The Jordan–Wigner solution of an XY model with three-spin terms on an open chain of five sites

Each site has a spin ½ with Pauli matrices X, Y, Z, and a string is a product of these. Enclose the lowest eigenvalue E₀ of
  (a) H = X₁X₂ + X₂X₃ + X₃X₄ + X₄X₅ − 2Y₁Y₂ − 2Y₂Y₃ − 2Y₃Y₄ − 2Y₄Y₅ − 3X₁Z₂X₃ − 3X₂Z₃X₄ − 3X₃Z₄X₅
  (b) H = −3X₁X₂ − 3X₂X₃ − 3X₃X₄ − 3X₄X₅ − Y₁Y₂ − Y₂Y₃ − Y₃Y₄ − Y₄Y₅ − X₁Z₂X₃ − X₂Z₃X₄ − X₃Z₄X₅
  (c) H = −X₁X₂ − X₂X₃ − X₃X₄ − X₄X₅ + Y₁Y₂ + Y₂Y₃ + Y₃Y₄ + Y₄Y₅ − X₁Z₂X₃ − X₂Z₃X₄ − X₃Z₄X₅
  (d) H = −X₁X₂ − X₂X₃ − X₃X₄ − X₄X₅ + 2Y₁Y₂ + 2Y₂Y₃ + 2Y₃Y₄ + 2Y₄Y₅ − 2X₁Z₂X₃ − 2X₂Z₃X₄ − 2X₃Z₄X₅

Bounds, including intermediate ones, are rounded outwards (lower ones down, upper ones up). Percentages come from the rounded numbers as printed.

(a) Let aⱼ = Z₁⋯Zⱼ₋₁Xⱼ and bⱼ = Z₁⋯Zⱼ₋₁Yⱼ, which all anticommute and square to 1. Then X₁X₂ = ia₂b₁, X₂X₃ = ia₃b₂, X₃X₄ = ia₄b₃, X₄X₅ = ia₅b₄, Y₁Y₂ = ia₁b₂, Y₂Y₃ = ia₂b₃, Y₃Y₄ = ia₃b₄, Y₄Y₅ = ia₄b₅, X₁Z₂X₃ = ia₃b₁, X₂Z₃X₄ = ia₄b₂, X₃Z₄X₅ = ia₅b₃. So H = Σ Mⱼₖ iaⱼbₖ. Rotating the a's and the b's separately makes M diagonal, so the levels are Σ ±ε over its singular values ε.

Here M = [[0, −2, 0, 0, 0], [1, 0, −2, 0, 0], [−3, 1, 0, −2, 0], [0, −3, 1, 0, −2], [0, 0, −3, 1, 0]] and MMᵀ = [[4, 0, −2, 6, 0], [0, 5, −3, −2, 6], [−2, −3, 14, −3, −2], [6, −2, −3, 14, −3], [0, 6, −2, −3, 10]], with characteristic polynomial x⁵ − 47x⁴ + 727x³ − 4002x² + 5625x − 2304 = (x − 1)(x⁴ − 46x³ + 681x² − 3321x + 2304). Its roots x = ε² give
  ε² = 1, so ε = 1
  0.9 < ε < 0.91, where x⁴ − 46x³ + 681x² − 3321x + 2304 goes from about 37 to −4.8
  2.85 < ε < 2.86, where it goes from about −40 to 4.7
  4.18 < ε < 4.19, where it goes from about 9.2 to −17
  4.41 < ε < 4.42, where it goes from about −21 to 16
The lowest level is at least −0.91 − 1 − 2.86 − 4.19 − 4.42 = −13.38 and at most −13.340.

So −13.380 ≤ E₀ ≤ −13.340, and the gap 2ε to the next level is at least 1.8. The term-by-term bound, −21, is 57% deeper than this lower bound.

(b) Here M = [[0, −1, 0, 0, 0], [−3, 0, −1, 0, 0], [−1, −3, 0, −1, 0], [0, −1, −3, 0, −1], [0, 0, −1, −3, 0]] and MMᵀ = [[1, 0, 3, 1, 0], [0, 10, 3, 3, 1], [3, 3, 11, 3, 3], [1, 3, 3, 11, 3], [0, 1, 3, 3, 10]], with characteristic polynomial x⁵ − 43x⁴ + 647x³ − 4129x² + 9544x − 36 = (x − 9)(x⁴ − 34x³ + 341x² − 1060x + 4). Its roots x = ε² give
  ε² = 9, so ε = 3
  0.06 < ε < 0.07, where x⁴ − 34x³ + 341x² − 1060x + 4 goes from about 0.19 to −1.2
  2.59 < ε < 2.6, where it goes from about −0.26 to 6.4
  2.88 < ε < 2.89, where it goes from about 3.3 to −4.9
  4.35 < ε < 4.36, where it goes from about −111 to 104
The lowest level is at least −0.07 − 2.6 − 2.89 − 3 − 4.36 = −12.92 and at most −12.880.

So −12.920 ≤ E₀ ≤ −12.880, and the gap 2ε to the next level is at least 0.12. The term-by-term bound, −19, is 47% deeper than this lower bound.

(c) Here M = [[0, 1, 0, 0, 0], [−1, 0, 1, 0, 0], [−1, −1, 0, 1, 0], [0, −1, −1, 0, 1], [0, 0, −1, −1, 0]] and MMᵀ = [[1, 0, −1, −1, 0], [0, 2, 1, −1, −1], [−1, 1, 3, 1, −1], [−1, −1, 1, 3, 1], [0, −1, −1, 1, 2]], with characteristic polynomial x⁵ − 11x⁴ + 39x³ − 49x² + 24x − 4 = (x − 1)(x² − 5x + 2)². Its roots x = ε² give
  ε² = 1, so ε = 1
  ε² = 5/2 − √17/2, so 0.662 < ε < 0.663, twice
  ε² = 5/2 + √17/2, so 2.135 < ε < 2.136, twice
The lowest level is at least −0.663 − 0.663 − 1 − 2.136 − 2.136 = −6.598 and at most −6.594.

So −6.598 ≤ E₀ ≤ −6.594, and the gap 2ε to the next level is at least 1.324. The term-by-term bound, −11, is 67% deeper than this lower bound.

(d) Here M = [[0, 2, 0, 0, 0], [−1, 0, 2, 0, 0], [−2, −1, 0, 2, 0], [0, −2, −1, 0, 2], [0, 0, −2, −1, 0]] and MMᵀ = [[4, 0, −2, −4, 0], [0, 5, 2, −2, −4], [−2, 2, 9, 2, −2], [−4, −2, 2, 9, 2], [0, −4, −2, 2, 5]], with characteristic polynomial x⁵ − 32x⁴ + 342x³ − 1392x² + 2105x − 1024 = (x − 1)(x⁴ − 31x³ + 311x² − 1081x + 1024). Its roots x = ε² give
  ε² = 1, so ε = 1
  1.22 < ε < 1.23, where x⁴ − 31x³ + 311x² − 1081x + 1024 goes from about 6.7 to −1.7
  2.06 < ε < 2.07, where it goes from about −7.5 to 0.36
  3.47 < ε < 3.48, where it goes from about 0.13 to −6.0
  3.62 < ε < 3.63, where it goes from about −6.8 to 1.2
The lowest level is at least −1 − 1.23 − 2.07 − 3.48 − 3.63 = −11.41 and at most −11.370.

So −11.410 ≤ E₀ ≤ −11.370, and the gap 2ε to the next level is at least 2. The term-by-term bound, −18, is 58% deeper than this lower bound.